Rydberg blockade on a 16-site patch of the honeycomb lattice, at detuning Δ = 0

16 atoms sit on a triangular grid of spacing 1 (dots are empty):
 .   .   .   1   .
   .   2   3   .   .
 .   4   .   5   6
   .   7   8   .   9
10  11   .  12  13
   .  14  15   .   .
 .   .   .  16   .
A radius of 1.9 blockades 45 pairs. No such pair may be doubly excited. In units of half the Rabi frequency, H = −Σ σˣᵢ − Δk on the allowed configurations, where k counts excited atoms and Δ = 0. Bound the lowest energy E₀.

Bounds, including those on Hψ/ψ, ⟨k⟩ and the cliques' levels, are rounded outwards (lower ones down, upper ones up). Widths come from the printed bounds.

Keeping the blockade only inside the cliques {1,2,3,5}, {4,7,8,11}, {6,9,13}, {10}, {12,14,15,16} enlarges the space, which can only lower the energy. Each clique is then a superatom whose drive grows as √size, with lowest level −√4 = −2, −√3 > −1.733 and −√1 = −1, so E₀ ≥ −3×2 − 1.733 − 1 = −8.733.

Off-diagonal elements are ≤ 0, so E₀ ≥ min Hψ/ψ for any ψ > 0 (Barta). The N(k) configurations with k excitations leave at most F(k) atoms free to be excited. Take ψ = 0.56ᵏ. Then Hψ/ψ (last column) is lowest for an excited set that leaves the most free:
k | N | such a set | its free atoms | F | −k/0.56 − 0.56F ≥
0 | 1 | {} | {1…16} | 16 | −8.96
1 | 16 | {1} | {4,6…16} | 12 | −8.51
2 | 75 | {10,16} | {1…6,8,9,13} | 9 | −8.62
3 | 125 | {1,4,10} | {6,9,12,13,15,16} | 6 | −8.72
4 | 70 | {1,4,6,10} | {12,15,16} | 3 | −8.83
5 | 9 | {1,4,6,10,12} | {} | 0 | −8.93
So this ψ gives E₀ ≥ −8.96. From above, ψ = 0.5ᵏ weights the rows by N×0.25ᵏ ≈ 1, 4, 4.69, 1.95, 0.273, 0.00879. The unrounded weights give ⟨k⟩ ≥ 1.708, so E₀ ≤ −(2/0.5)⟨k⟩ ≤ −6.83.

Now let ψ be any function of k. Barta gives E₀ ≥ −8.68 if every ratio r(k) = ψ(k+1)/ψ(k) has F(k)r(k) ≤ 8.68 − k/r(k−1). Rounding each down:
  r(0) = 8.68/16 → 0.5425
  r(1) = (8.68 − 1/0.5425)/12 → 0.5697
  r(2) = (8.68 − 2/0.5697)/9 → 0.5743
  r(3) = (8.68 − 3/0.5743)/6 → 0.576
  r(4) = (8.68 − 4/0.576)/3 → 0.5785
and finally 8.68 − 5/0.5785 ≈ 0.037 ≥ 0. This is a tridiagonal eigenproblem with squared off-diagonals (k+1)F(k) = 16, 24, 27, 24, 15. Rayleigh's upper bound replaces F(k) by its mean (k+1)N(k+1)/N(k), giving 16, 2²×75/16 ≈ 18.8, 3²×125/75 ≈ 15.0, 4²×70/125 ≈ 8.96, 5²×9/70 ≈ 3.21.

Barta's and Rayleigh's bounds, each optimized separately, with parameters counted after symmetry and widths relative to the 7.1071 that driving provably gains:
  ψ(k), from the two tridiagonal eigenvalues (5 parameters): [−8.6786, −6.8703], 25%
  a factor per excited atom (16 parameters): [−8.3871, −7.0745], 18%
  × a function of k (20 parameters): [−7.7266, −7.0844], 9.0%
  × a factor per free atom (33 parameters): [−7.2331, −7.1053], 1.8%
  × pair factors at distance 2 in the blockade graph (82 parameters, 0.3 s): [−7.1658, −7.1063], 0.84%
  eigenvector (all 296 configurations): [−7.1072, −7.1071]

Eigenvectors also give E₀ ≥ −6.6471 at Δ = −0.25 and −7.6201 at 0.25. By concavity in Δ, the ground state's ⟨k⟩ lies between 4(7.1071 − 6.6471) = 1.84 and 4(7.6201 − 7.1071) = 2.052.